Size consistency of a 2-RDM bound: one empty orbital and two lone pairs of ZnF₂, far from 4 electrons in 3 orbitals of nitric acid with its N–O1–H angle at 80°

A. ZnF₂, linear at the metal. It lies along z. We keep 4 electrons in 4 localized RHF/def2-SVP orbitals, and freeze the other 44. Filled in the mean field: 1 = px(F2), 2 = py(F2). Empty: 3 = py(Zn), 4 = outer px(F2). Outer orbitals lie beyond the valence shells.

B. Nitric acid (HNO₃, SMILES O[N+](=O)[O-], with its heavy atoms numbered from the left), with its N–O1–H angle set to 80°. Bond lengths in Å: N–O3 1.18; N–O4 1.17. We keep 4 electrons in 3 localized RHF/6-31G* orbitals, and freeze the other 28. Filled in the mean field: 5 = π(N–O4), 6 = π(N–O3). Empty: 7 = π*(O3–N–O4).

H = Σ h_pq E_pq + ½ Σ (pq|rs)(E_pq E_rs − δ_qr E_ps), where E_pq = a_p†a_q + b_p†b_q, and a and b annihilate up and down electrons. Our bounds are for this finite model, defined by these rounded integrals, with h_pq = h_qp, (pq|rs) = (qp|rs) = (rs|pq) and all others zero. All energies are in millihartree.
h11 = −2942, h22 = −2942, h33 = −866, h44 = −1050, h55 = −1916, h66 = −1921, h77 = −1571, h14 = 603, h23 = 285, h56 = −136, h57 = 62, h67 = 38
(11|11) = 860, (11|22) = 776, (11|33) = 271, (11|44) = 719, (22|22) = 860, (22|33) = 279, (22|44) = 659, (33|33) = 357, (33|44) = 260, (44|44) = 643, (55|55) = 631, (55|66) = 331, (55|77) = 507, (66|66) = 648, (66|77) = 473, (77|77) = 549
(12|12) = 42, (13|13) = 2, (14|14) = 169, (23|23) = 24, (24|24) = 19, (34|34) = 2, (56|56) = 25, (57|57) = 141, (67|67) = 121
(11|14) = −220, (11|23) = −93, (22|14) = −197, (22|23) = −106, (33|14) = −17, (33|23) = 10, (44|14) = −166, (44|23) = −73, (55|56) = −4, (55|57) = 84, (55|67) = −97, (66|56) = 6, (66|57) = −88, (66|67) = 108, (77|56) = 28, (77|57) = −45, (77|67) = −50
(12|13) = −7, (12|24) = −12, (12|34) = 6, (13|24) = 4, (13|34) = −1, (14|23) = 43, (24|34) = −3, (56|57) = −49, (56|67) = −30, (57|67) = −1

A and B are so far apart that they don't interact, but we treat them as one system, with one electron removed, so N = 7. Does the error of a lower bound add over the two, and how cheaply can we bound the energy E of the lowest doublet to within 0.5, using no density matrix that covers a whole molecule? The variational 2-RDM (two-electron reduced density matrix) lower bound, or bootstrap, is a semidefinite program. Its unknowns are the one- and two-body moments (expectation values), and it minimizes ⟨H⟩ under conditions that the true state meets. The moments that it finds, the minimizer, need not be those of any state. They can be taken real, and averaged over spin rotations, the changes of orbitals' signs that leave H unchanged and a common phase of A's orbitals. For an open shell, averaging over rotations makes the program smaller but the bound weaker. We start with the sum rules ⟨N⟩ = 7, ⟨E_pq N⟩ = 7⟨E_pq⟩ and ⟨S²⟩ = ¾, and with ⟨O†O⟩ ≥ 0 for every O that removes two electrons (the P condition), adds two (Q) or moves one (G). At each step we try further conditions, going on to larger ones, up to a limit, if none gains much. We shortlist them by their results, and from that list keep the cheapest that meets the target, or else the cheapest that gains at least three quarters as much as the best.

For orbital 1, say, n1 = E11, m1 = 2 − n1, q1 = n1 − 1, S1 is its spin, and z1, s1 and d1 project on zero, single and double occupation. A configuration lists the number of electrons in each orbital. The upper bound comes from a trial state, here the lowest doublet eigenvector, at −11718.18. Its main configurations, with their weights rounded down, are 2200210 48.2%, 2200120 42.5%, 2200111 2.2%, 2200021 2.2%, 2200201 1.9%, 2200012 1.3%. Numbers are computed in floating point unless they are called proved. Proved bounds are rounded outwards. Unproved energies and gains can be off by 1 in their last digit, as we round them so that they add up. Working uses the printed numbers, an expectation value given without working uses the unrounded moments, and a 0 may be a small number rounded.

The best way to share the electrons is A with 4 electrons and spin 0, at −7040.26, and B with 3 electrons and spin ½, at −4677.92. On each alone, P, Q and G leave gaps of 0.09 and 2.55, which add up to 2.64. H has no terms that link A and B, so equally good minimizers can differ in the moments that do, and a difference or violation there may cost no energy.

Step 1. P, Q and G give −11759.74, which leaves a gap of 41.56. We show a few of the moments, rounded, in units of 10⁻³. We mostly pick ones that differ a lot from the trial state's, or that a test below depends on.
moment | meaning | trial state | minimizer
d7 | π*(O3–N–O4) of B doubly occupied | 23 | 74
m1 | holes in px(F2) of A | 7 | 153
m2 | holes in py(F2) of A | 2 | 232
q6 | excess electrons in π(N–O3) of B | 421 | 577
m2n4 | holes in py(F2) of A times electrons in outer px(F2) of A | 1 | 64
S6·S7 | spin correlation of π(N–O3) of B and π*(O3–N–O4) of B | −15 | −18
E75² | a pair from π(N–O4) of B to π*(O3–N–O4) of B | −164 | −301
Against the trial state, the minimizer changes the terms of H that move no electrons by −29.2. Among the others, it saves most on moving a pair from π(N–O4) of B to π*(O3–N–O4) of B (−19.4), then a pair from π(N–O3) of B to π*(O3–N–O4) of B (−16.4), then a pair from px(F2) of A to outer px(F2) of A (−15.5).

From the trial state to the minimizer, A's mean number of electrons goes 4.0000 → 3.6662, its variance 0.0000 → 0.0455 and its squared spin 0.0000 → 0.2834. A's energy changes by +160.376, and B's by −201.934.

At each step we separately build a bound on each molecule's own energy, and may reserve a numbered test for one of them, even if other kinds of test promise more. To find the other numbered tests, we scan thousands of simple inequalities at the minimizer, and pick a few that it breaks, favouring short ones with a large estimated gain.

(1) The spin of π(N–O3) of B can couple to π*(O3–N–O4) of B only while that holds one electron, and S6·S7 is −¾ in a singlet and ¼ in a triplet. So S6·S7 ≥ −¾ s7.
⟨¾ s7 + S6·S7⟩ = ¾(6) + (−18) = −13.5, which is impossible. The trial state gives 34. Mixing in 13.5/47.5 ≈ 28% of the trial state would repair it, so alone it can close at most that much of the gap.

(2) An odd number of electrons in px(F2) of A and py(F2) of A leaves a net spin. With Y = m1 + m2 − 2 n4 − 1 and T = S1 + S2, Y + 2Tz is odd, so its square is at least 1, and averaging over rotations gives 3Y² + 4T² ≥ 3.
⟨Y²⟩ = ⟨1 − m1 − m2 + 8 n4 + 2 z1 + 2 z2 + 8 d4 + 2 m1m2 − 4 m1n4 − 4 m2n4⟩ = 1000 − 153 − 232 + 8(33) + 2(11) + 2(1) + 8(14) + 2(3) − 4(64) − 4(64) = 509
⟨T²⟩ = ⟨¾ s1 + ¾ s2 + 2 S1·S2⟩ = ¾(131) + ¾(229) + 2(−1) = 268
⟨3Y² + 4T² − 3⟩ = 3(509) + 4(268) − 3000 = −401, which is impossible. The trial state gives 74. So alone it can close at most 401/475 ≈ 84% of the gap.

(3) Let F be the part of H on molecule B.
Diagonalizing it for each number of electrons and spin that can occur there, and rounding down to eighths, shows that F is at least: (0, 0) 0, (1, ½) −2064.75, (2, 0) −3647.625, (2, 1) −3531.375, (3, ½) −4678, (3, 3/2) −4384, (4, 0) −5155.625, (4, 1) −4948.75, (5, ½) −5002, (6, 0) −4318.
With X = n5 + n6 + n7 − 3, it follows that F ≥ L = −4678 − 478 X. This is a subsystem constraint.
As plain numbers, the minimizer has ⟨F⟩ = −4879.85 and ⟨X⟩ = 0.3338, so ⟨F − L⟩ = −4879.85 + 4678 + 478(0.3338) ≈ −42.29, which is impossible. The trial state gives 0.08.

Erdahl's T1 condition is ⟨O†O + OO†⟩ ≥ 0 for any sum O of products of three annihilators. The three-body terms cancel. T2 is like T1, but for products of a creator followed by two annihilators. Braces limit O to some orbitals. Three sets in braces give the orbitals for each of O's three factors. Doublet or quartet limits O to that spin. We can ask that a few orbitals have a positive reduced density matrix, with only the electron numbers and spins that the other orbitals can complete. Its higher moments are new unknowns, shared with any other condition on those orbitals.
A condition's cost is its number of Lagrange multipliers: one for an equation or inequality, and r(r + 1)/2 for each spin block with r rows, which makes 3724 for P, Q and G. Its least eigenvalue is that of its matrix at the current minimizer, in the moments' units, with a row for each distinct product of operators. Its gain is the rise in the bound when we add it and solve again. A density matrix has a row for each allowed state. Higher moments are chosen to make the least eigenvalue as large as possible, even where kept conditions share them.
We usually include T1 or T2 on one whole molecule, drawn at random. To search for good orbitals for another condition, we estimate the gains of many choices, solve with up to three of the most promising, and list the best. Other candidates may just take the orbitals of a numbered test. In all we solve with 16 conditions, and list 11.
condition | cost | least eigenvalue | gain
(1) alone | 1 | – | 0.80
(2) alone | 1 | – | 10.72
(3) alone | 1 | – | 35.45
density matrix of {6,7} | 15 | −4.6 | 2.67
doublet T2 on {5,6,7}†{7}{5,6} | 78 | −16 | 2.12
density matrix of {4,6,7} | 105 | −1.2 | 2.91
density matrix of {1,2,4} | 105 | −1.5 | 18.91
T2 on {5,6,7}†{7}{5,6,7} | 141 | −22 | 3.76
T1 on {3,5,6,7} | 220 | −42 | 34.70
T1 on {1,2,3,4} | 220 | −16 | 32.85
T1 on {2,7}{2,5,7}{4,5,6} | 281 | −36 | 26.75
We keep (3) alone, and the gap falls to 6.11.

Step 2. The unit is now 10⁻⁴.
moment | meaning | trial state | minimizer
m2 | holes in py(F2) of A | 21 | 782
n7 | electrons in π*(O3–N–O4) of B | 1118 | 2492
m1n4 | holes in px(F2) of A times electrons in outer px(F2) of A | 123 | 345
m2n4 | holes in py(F2) of A times electrons in outer px(F2) of A | 14 | 335
E75² | a pair from π(N–O4) of B to π*(O3–N–O4) of B | −1637 | −2991

A's mean number of electrons goes 4.0000 → 3.8867, its variance 0.0000 → 0.0177 and its squared spin 0.0000 → 0.0945. A's energy changes by +48.134, and B's by −54.248.

(4) X = m1 + m2 − n4, or 4 less the electrons in px(F2) of A, py(F2) of A and outer px(F2) of A, takes integer values, so X² ≥ X.
⟨X⟩ = ⟨m1 + m2 − n4⟩ = 592 + 782 − 178 = 1196
⟨X²⟩ = ⟨m1 + m2 + n4 + 2 z1 + 2 z2 + 2 d4 + 2 m1m2 − 2 m1n4 − 2 m2n4⟩ = 592 + 782 + 178 + 2(75) + 2(7) + 2(84) + 2(9) − 2(345) − 2(335) = 542
⟨½X(X − 1)⟩ = ½(542) − ½(1196) = −327, which is impossible. The trial state gives 2.4.

We solve with 15 conditions, and list 8.
condition | cost | least eigenvalue | gain
(4) alone | 1 | – | 5.15
T1 on {2}{4}{1,2} | 7 | −84 | 5.80
density matrix of {1,2,4} | 105 | −8.6 | 5.93
T1 on {3,5,6,7} | 220 | −203 | 0.01
T1 on {1,2,3,4} | 220 | −84 | 5.99
T2 on {5,6,7}†{5,6}{5,7} | 276 | −158 | 0.00
doublet T2 on {3,4}†{1,4}{1,2,3,4} | 300 | −9.6 | 0.06
T2 on {5,6,7} | 423 | −214 | 0.00
The last addition has cut the gain of T1 on {3,5,6,7} from 34.70 to 0.01. We keep T1 on {2}{4}{1,2}, and the gap falls to 0.31.

In place of our additions, the density matrices of {1,2,3,4} and {5,6,7} would treat each molecule exactly, cost 1048 and leave 0.00. Since H conserves A's number of electrons, we could also fix it with further sum rules, and take the least of the bounds for all possible numbers. For those nearest the trial state's, P, Q and G alone then give −11664.16 for 3, −11721.31 for 4 and −10478.53 for 5.

T2′ extends T2 by letting each of its two squares add its own single annihilators, on any of the same orbitals, to O.
Our two additions cost 8, and meet the target. Leaving out each addition in turn would lose 25.43 and 5.80. For comparison, P, Q and G would leave 0.25 with all of T1 at a cost of 6958, or 23.22 with all of T2′ at a cost of 74781.

For the member of the multiplet with Sz = S, which S₊ annihilates, instead of the average over rotations, P, Q and G alone would cost 10675 and leave an energy gap of 12.94.

For the conditions that we kept, the Lagrange multipliers write H as a constant plus terms with nonnegative expectation values (a sum-of-squares certificate, too long to print). Rounding them and the trial state, checking in exact arithmetic and rounding the result outwards proves −11718.49 ≤ E ≤ −11718.17.
Evaluating the certificate in the trial state shows where the remaining gap is, rounded so as to add up: 0.13 in P, 0.04 in Q, 0.06 in G and 0.08 in (3). The other condition has under 0.01.